Effective mass along ∇x from the ground state's density, in an orthorhombic lattice with space group Pmn2₁

In the infinite continuum, H = −∇² + (∇²√ρ)/√ρ has ground state √ρ, where

ρ = 1 + 0.1 C₁ + 0.15 C₂ − 0.5 C₃ − 0.15 C₄
C₁ = cos y
C₂ = cos x sin y
C₃ = cos x sin z
C₄ = sin y cos z

The coordinates are the phases of the reciprocal basis vectors, in which ∇² = ∂x² + 1.5∂y² + 2∂z². For small k along ∇x the lowest band is φ|k|². Bound φ = m/m*, which is also a mean-field condensate's superfluid fraction at this density.

Bounds are rounded outwards (lower ones down, upper ones up). Percentages come from the printed numbers.

For periodic u, the state √ρ exp(iκ(x + u)) has energy κ²J, where J = ⟨ρ|∇(x + u)|²⟩ is a mean over the cell. The best u is exact to order κ², so φ = min J. Subdividing the cell proves 0.3 ≤ ρ ≤ 1.7, so φ ≥ 0.3. By Cauchy–Schwarz, any conserved current also gives a lower bound. A uniform one gives φ ≥ 1/⟨1/ρ⟩ ≥ 0.90, and straight streamlines (Leggett) the mean of each line's harmonic mean, φ ≥ 0.92. At fixed x, ρ averages to 1, so no u(x) improves on φ ≤ 1.

Any u has a residual r = ∇·ρ∇(x + u), and correcting it would lower J by exactly ⟨r (−∇·ρ∇)⁻¹ r⟩. Replacing ρ there by its extremes puts the minimum between J − R/0.3 and J − R/1.7, where R = ⟨r (−∇²)⁻¹ r⟩. These eleven waves are needed, with −∇²f = tf:

wave | t | mean square
f₁ = sin x sin y | 2.5 | 1/4
f₂ = sin x sin z | 3 | 1/4
f₃ = sin x cos z | 3 | 1/4
f₄ = sin 2x | 4 | 1/2
f₅ = sin x cos y sin z | 4.5 | 1/8
f₆ = sin x sin 2y | 7 | 1/4
f₇ = sin 2x sin y sin z | 7.5 | 1/8
f₈ = sin x cos 2y cos z | 9 | 1/8
f₉ = sin 2x cos 2y | 10 | 1/4
f₁₀ = sin x sin y sin 2z | 10.5 | 1/8
f₁₁ = sin 2x cos 2z | 12 | 1/4

∇x·∇C₁ = 0, ∇x·∇C₂ = −f₁, ∇x·∇C₃ = −f₂ and ∇x·∇C₄ = 0. So u = 0 has r = −0.15 f₁ + 0.5 f₂ and R = 0.15²×(1/4)/2.5 + 0.5²×(1/4)/3 ≈ 0.02308, giving 0.923 ≤ φ ≤ 0.987. Next vary u in f₁ and f₂.

−∇·(C₁∇f₁) = 2 f₆
−∇·(C₂∇f₁) = (1/2) f₄ − (5/4) f₉
−∇·(C₃∇f₁) = (7/4) f₇
−∇·(C₄∇f₁) = (1/2) f₃ − 2 f₈
−∇·(C₁∇f₂) = 3 f₅
−∇·(C₂∇f₂) = 2 f₇
−∇·(C₃∇f₂) = (1/2) f₄ − (3/2) f₁₁
−∇·(C₄∇f₂) = (5/2) f₁₀

With coefficients c₁ and c₂, J = 1 + 0.075 c₁ − 0.25 c₂ + 0.625 c₁² + 0.75 c₂². Near its minimum, u = −0.06 f₁ + 0.17 f₂ has J ≈ 0.97693 and
r = −0.01 f₂ − 0.0045 f₃ + 0.047 f₄ − 0.051 f₅ + 0.012 f₆ − 0.1035 f₇ + 0.018 f₈ − 0.01125 f₉ + 0.06375 f₁₀ − 0.1275 f₁₁.
Then R ≈ 0.000937 (its largest parts being 36% from f₁₁, 29% from f₄ and 19% from f₇), so 0.9738 ≤ φ ≤ 0.9764. The best u has the symmetry of ∇x·∇ρ, and all such waves up to a cutoff give:

symmetrized waves in u | J ≤ | φ ≥ | φ ≤ | width/(1 − φ) | time
3 with t ≤ 3 | 0.9770 | 0.9739 | 0.9764 | 10% | 0.9 ms
7 with t ≤ 5.5 | 0.9766 | 0.9746 | 0.9763 | 7.0% | 0.7 ms
16 with t ≤ 10.5 | 0.97631 | 0.97509 | 0.97610 | 4.2% | 0.6 ms
37 with t ≤ 17.5 | 0.975917 | 0.975833 | 0.975902 | 0.29% | 5 ms
84 with t ≤ 28.5 | 0.9758867 | 0.9758818 | 0.9758858 | 0.017% | 2 ms
186 with t ≤ 49 | 0.97588481 | 0.97588445 | 0.97588474 | 0.0012% | 8 ms

So 1.02471117 ≤ m*/m ≤ 1.02471149. Second order in ρ − 1 gives 1 − 0.02308, which is provably too high, by about 4.3% of 1 − φ. Along ∇y, φ lies in [0.9887, 0.9888], so that direction is lighter. Along ∇z, φ lies in [0.9526, 0.9527], so that direction is heavier.

Changing the modulation gives:

ρ | second order | certified φ
1 + 0.05 C₁ + 0.075 C₂ − 0.25 C₃ − 0.075 C₄ | 0.9942 | [0.9941, 0.9942]
1 + 0.15 C₂ − 0.5 C₃ − 0.15 C₄ | 0.9769 | [0.9759, 0.9760]
1 + 0.1 C₁ − 0.5 C₃ − 0.15 C₄ | 0.9792 | [0.9784, 0.9785]
1 + 0.1 C₁ + 0.15 C₂ − 0.15 C₄ | 0.9978 | [0.9977, 0.9978]
1 + 0.1 C₁ + 0.15 C₂ − 0.5 C₃ | 0.9769 | [0.9759, 0.9760]